Certified correlations of a spin-½ Heisenberg strip with three sites, one hexagon and one octagon per cell

Each cell n ∈ ℤ has spins aₙ, bₙ and cₙ of length ½ (ħ = 1), and

H = Σₙ [1.5 (aₙ·bₙ + cₙ·aₙ₊₂) + aₙ·aₙ₊₁ − 0.5 bₙ·cₙ₊₁].

Bound the mean of O = bₙ·cₙ, averaged over n, in every ground state, and then other correlations.

Bounds, including those on probabilities, are rounded outwards (lower ones down, upper ones up). Widths and probabilities come from the printed bounds.

The spectrum of O runs from −0.75 to 0.25. A matrix-product state of bond dimension χ = 48 has energy at most U = −1.6377 per cell. A ground state of H is a trial state for H + tΣₙO, so if that operator's energy is at least L(t), then t⟨O⟩ ≥ L(t) − U.

For t = 2, that operator is the sum of the translates of

K = 1.5 a₂·b₂ + 1.5 c₁·a₃ + a₂·a₃ − 0.5 b₁·c₂ + b₁·c₁ + b₂·c₂.

The sectors of K begin at −2.737 for total spin 0, −2.686 for 1, −0.954 for 2 and 1.375 for 3. So ⟨O⟩ ≥ (−2.737 + 1.6377)/2 ≥ −0.550.

For t = −2, take

K = 0.15 a₂·b₂ + 1.35 a₃·b₃ + 1.35 c₁·a₃ + 0.15 c₂·a₄ + 0.5 a₂·a₃ + 0.5 a₃·a₄ − 0.5 b₂·c₃ − 0.55 b₂·c₂ − 1.45 b₃·c₃.

The lowest sectors of K begin at −2.053 for total spin 1, −2.0612 for 2 and −2.004 for 3. So ⟨O⟩ ≤ (−2.062 + 1.6377)/(−2) ≤ 0.213.

Averaged over translations, any state's density matrix on the consecutive sites b₁, c₁, a₂, b₂, c₂, a₃, b₃, c₃, a₄, b₄, c₄ (written b₁…c₄) has equal marginals on its first and last eight spins. Minimizing the energy over all such matrices, at round values of t picked with hindsight from the optimization below, gives:

t | L(t) | ⟨O⟩
−1 | −1.739 | ≤ 0.102
−0.5 | −1.671 | ≤ 0.067
−0.2 | −1.6586 | ≤ 0.105
0.2 | −1.6901 | ≥ −0.262
0.5 | −1.750 | ≥ −0.225
1 | −1.912 | ≥ −0.275

With t optimized for each side, and shown rounded, the interval closes as follows. Each row rests on separate certificates, which are not printed. Widths are fractions of the operator's spectral range.

best cluster tried of each length, by L(0) | L(0) | best t (lower, upper) | ⟨O⟩ | width | time
b₁…a₃ | −2.406 | 2.639, −71 | −0.489 to 0.25 | 74% | 0.08 s
c₁…c₃ | −1.734 | 0.52, −0.90 | −0.437 to 0.177 | 61% | 0.09 s
c₁…a₄ | −1.705 | 0.53, −0.614 | −0.350 to 0.150 | 50% | 0.1 s
c₁…b₄ | −1.699 | 0.62, −0.57 | −0.298 to 0.125 | 42% | 0.2 s
c₁…c₄ | −1.671 | 0.436, −0.397 | −0.241 to 0.084 | 33% | 0.5 s
b₁…c₄ | −1.668 | 0.427, −0.41 | −0.222 to 0.064 | 29% | 2 s

Without any U, b₁…c₄ allows −0.75 to 0.25; with U = −0.99999 (χ = 1), −0.641 to 0.25; with U = −1.357 (χ = 2), −0.503 to 0.244; with U = −1.617 (χ = 4), −0.264 to 0.108; with U = −1.6297 (χ = 8), −0.239 to 0.082.

The same method bounds other means. The last two columns, from the density matrix that gives L(0) and from the trial state, are uncertified.

operator | spectral range | proved on b₁…c₄ | width | at L(0) | trial state
aₙ·bₙ | 1 | −0.569 to −0.366 | 20% | −0.470 | −0.480
cₙ·aₙ₊₂ | 1 | −0.576 to −0.378 | 20% | −0.490 | −0.480
aₙ·aₙ₊₁ | 1 | −0.215 to −0.055 | 16% | −0.136 | −0.124
bₙ·cₙ₊₁ | 1 | 0.083 to 0.228 | 15% | 0.186 | 0.148
bₙ·cₙ | 1 | −0.222 to 0.064 | 29% | −0.077 | −0.073
cₙ·aₙ₊₁ | 1 | 0.028 to 0.174 | 15% | 0.112 | 0.102
aₙ·cₙ | 1 | −0.073 to 0.128 | 20% | 0.035 | 0.037
cₙ·bₙ₊₁ | 1 | −0.266 to −0.0005 | 27% | −0.145 | −0.130
bₙ·bₙ₊₁ | 1 | −0.273 to −0.002 | 27% | −0.167 | −0.134

These averages over n have consequences. The spins aₙ and bₙ are entangled for at least some n, as −0.366 < −0.25, the limit for separable states, and form a singlet with mean probability 61.6 to 81.9%. The spins cₙ and aₙ₊₂ are entangled for at least some n, as −0.378 < −0.25, and form a singlet with mean probability 62.8 to 82.6%. The signs of ⟨bₙ·cₙ⟩ and ⟨aₙ·cₙ⟩ stay open.